Necessary and sufficient conditions for the well (1 + r + r²/2)e^(−r) to bind

In the continuum in three dimensions, H = −∇² − g v(r) (ħ = 1, mass ½), with v(r) = (1 + r + r²/2)e^(−r). For angular momenta ℓ = 0, 1, 2, 3, 6, 7 and 8, bound the coupling at which the first bound state appears.

Bounds and their coefficients are rounded outwards (lower bounds down, sufficient couplings up). The table of lower bounds and the errors come from the printed numbers.

With t = ln r and λ = ℓ + ½, a sector binds exactly when some w(t), which stands for √r times the radial function, has ∫(w′² + λ²w²) dt < g∫q w² dt, where q = r²v. Hölder's inequality and the sharp Sobolev inequality on the line then require g^p I(p) ≥ C(2λ)^(2p−1), with I(p) = ∫q^p dt and C = p^p Γ(p)²/((p − 1)^(p−1) Γ(2p)) (Glaser–Martin–Grosse–Thirring). p = 1 is Bargmann's condition.

I(1) = ∫ [(r + r² + r³/2)e^(−r)] dr = 1 + 2 + 3 = 6, so g ≥ λ/3
I(5/4) = ∫ r^(3/2) (1 + r + r²/2)^(5/4) e^(−5r/4) dr ≈ 7.46382, so g ≥ 0.51640λ^(6/5)
I(3/2) = ∫ r²(1 + r + r²/2)^(3/2) e^(−3r/2) dr ≈ 9.51531, so g ≥ 0.56872λ^(4/3)
I(2) = ∫ [(r³ + 2r⁴ + 2r⁵ + r⁶ + r⁷/4)e^(−2r)] dr = 3/8 + 3/2 + 15/4 + 45/8 + 315/64 = 1035/64 ≈ 16.1719, so g ≥ 0.57427λ^(3/2)
I(3) = ∫ [(r⁵ + 3r⁶ + 9r⁷/2 + 4r⁸ + 9r⁹/4 + 3r¹⁰/4 + r¹¹/8)e^(−3r)] dr = 40/243 + 80/81 + 280/81 + 17920/2187 + 1120/81 + 11200/729 + 61600/6561 = 337120/6561 ≈ 51.3824, so g ≥ 0.51940λ^(5/3)
I(4) = ∫ [(r⁷ + 4r⁸ + 8r⁹ + 10r¹⁰ + 17r¹¹/2 + 5r¹² + 2r¹³ + r¹⁴/2 + r¹⁵/16)e^(−4r)] dr ≈ 174.044, so g ≥ 0.47241λ^(7/4)
I(6) = ∫ [(r¹¹ + 6r¹² + 18r¹³ + 35r¹⁴ + 195r¹⁵/4 + 51r¹⁶ + 41r¹⁷ + 51r¹⁸/2 + 195r¹⁹/16 + 35r²⁰/8 + 9r²¹/8 + 3r²²/16 + r²³/64)e^(−6r)] dr ≈ 2184.81, so g ≥ 0.41418λ^(11/6)
p → ∞ is Hardy's bound. q peaks at r ≈ 3.48, where dq/dr = r(2 + 2r + r² − r³/2)e^(−r) vanishes, and q ≤ 3.9306 gives g ≥ 0.25441λ².

The resulting lower bounds on g are:
ℓ | p = 1 | 5/4 | 3/2 | 2 | 3 | 4 | 6 | ∞
0 | 0.166 | 0.2247 | 0.2256 | 0.203 | 0.163 | 0.140 | 0.116 | 0.0636
1 | 0.500 | 0.840 | 0.976 | 1.0550 | 1.020 | 0.960 | 0.871 | 0.572
2 | 0.833 | 1.55 | 1.92 | 2.27 | 2.3918 | 2.348 | 2.22 | 1.59
3 | 1.16 | 2.32 | 3.02 | 3.76 | 4.190 | 4.230 | 4.11 | 3.11
6 | 2.16 | 4.88 | 6.89 | 9.51 | 11.7 | 12.50 | 12.809 | 10.7
7 | 2.50 | 5.79 | 8.34 | 11.7 | 14.9 | 16.05 | 16.652 | 14.3
8 | 2.83 | 6.73 | 9.86 | 14.2 | 18.3 | 19.9 | 20.94 | 18.3

As v never rises, the s wave also needs √g ∫√v dr ≥ π/2 (Calogero–Cohn), and ∫√v dr ≈ 4.54342 gives g ≥ 0.119. Martin's s-wave condition is g² ∫v dr ∫r²v dr ≥ 1. Here ∫v dr = 1 + 1 + 1 = 3 and ∫r²v dr = 2 + 6 + 12 = 20, so g ≥ 0.129.

Any trial w gives a sufficient coupling, the left side's integral over the right's. Calogero's has a kink at r = R, and the Sobolev optimizers are smooth.
ℓ = 0: √min(r/R, R/r) with R = 3.2 gives 1/3.8495, or 0.260. √sech(ln(r/3)) gives (3π/8)/5.11537, or 0.2304.
ℓ = 1: min(r/R, R/r)^(3/2) with R = 3.3 gives 3/2.1246, or 1.42. sech(3 ln(r/3.2)/2) gives 4/3.75644, or 1.0649.
ℓ = 2: min(r/R, R/r)^(5/2) with R = 3.4 gives 5/1.4272, or 3.51. sech²(5 ln(r/3.2)/4) gives 8/3.33091, or 2.4018.
ℓ = 3: min(r/R, R/r)^(7/2) with R = 3.4 gives 7/1.0634, or 6.59. sech³(7 ln(r/3.3)/6) gives (64/5)/3.01276, or 4.2486.
ℓ = 6: min(r/R, R/r)^(13/2) with R = 3.5 gives 13/0.59422, or 21.9. sech⁵(13 ln(r/3.4)/10) gives (6656/231)/2.24656, or 12.8258.
ℓ = 7: min(r/R, R/r)^(15/2) with R = 3.5 gives 15/0.51717, or 29.1. sech⁵(3 ln(r/3.4)/2) gives (2560/77)/1.98773, or 16.726.
ℓ = 8: min(r/R, R/r)^(17/2) with R = 3.5 gives 17/0.45763, or 37.2. sech⁸(17 ln(r/3.4)/16) gives (32768/715)/2.17000, or 21.120.

A validated node count gives the true thresholds, and relative errors are measured from the middle of its interval. The table has them for the better upper bound and for the best finite p above. Its last columns share out the latter's loss, unless that is negligible, between the two inequalities, in the true state (uncertified).
ℓ | between | upper bound's error | p | its error | Hölder's share | Sobolev's
0 | 0.22904 and 0.22905 | 0.59% | 3/2 | 1.5% | 76% | 24%
1 | 1.06211 and 1.06212 | 0.26% | 2 | 0.67% | 74% | 26%
2 | 2.39893 and 2.39894 | 0.12% | 3 | 0.30% | 76% | 24%
3 | 4.24223 and 4.24224 | 0.15% | 4 | 0.29% | 67% | 33%
6 | 12.81995 and 12.81996 | 0.046% | 6 | 0.085% | 71% | 29%
7 | 16.6961 and 16.6962 | 0.18% | 6 | 0.26% | 59% | 41%
8 | 21.0810 and 21.0811 | 0.18% | 6 | 0.67% | 55% | 45%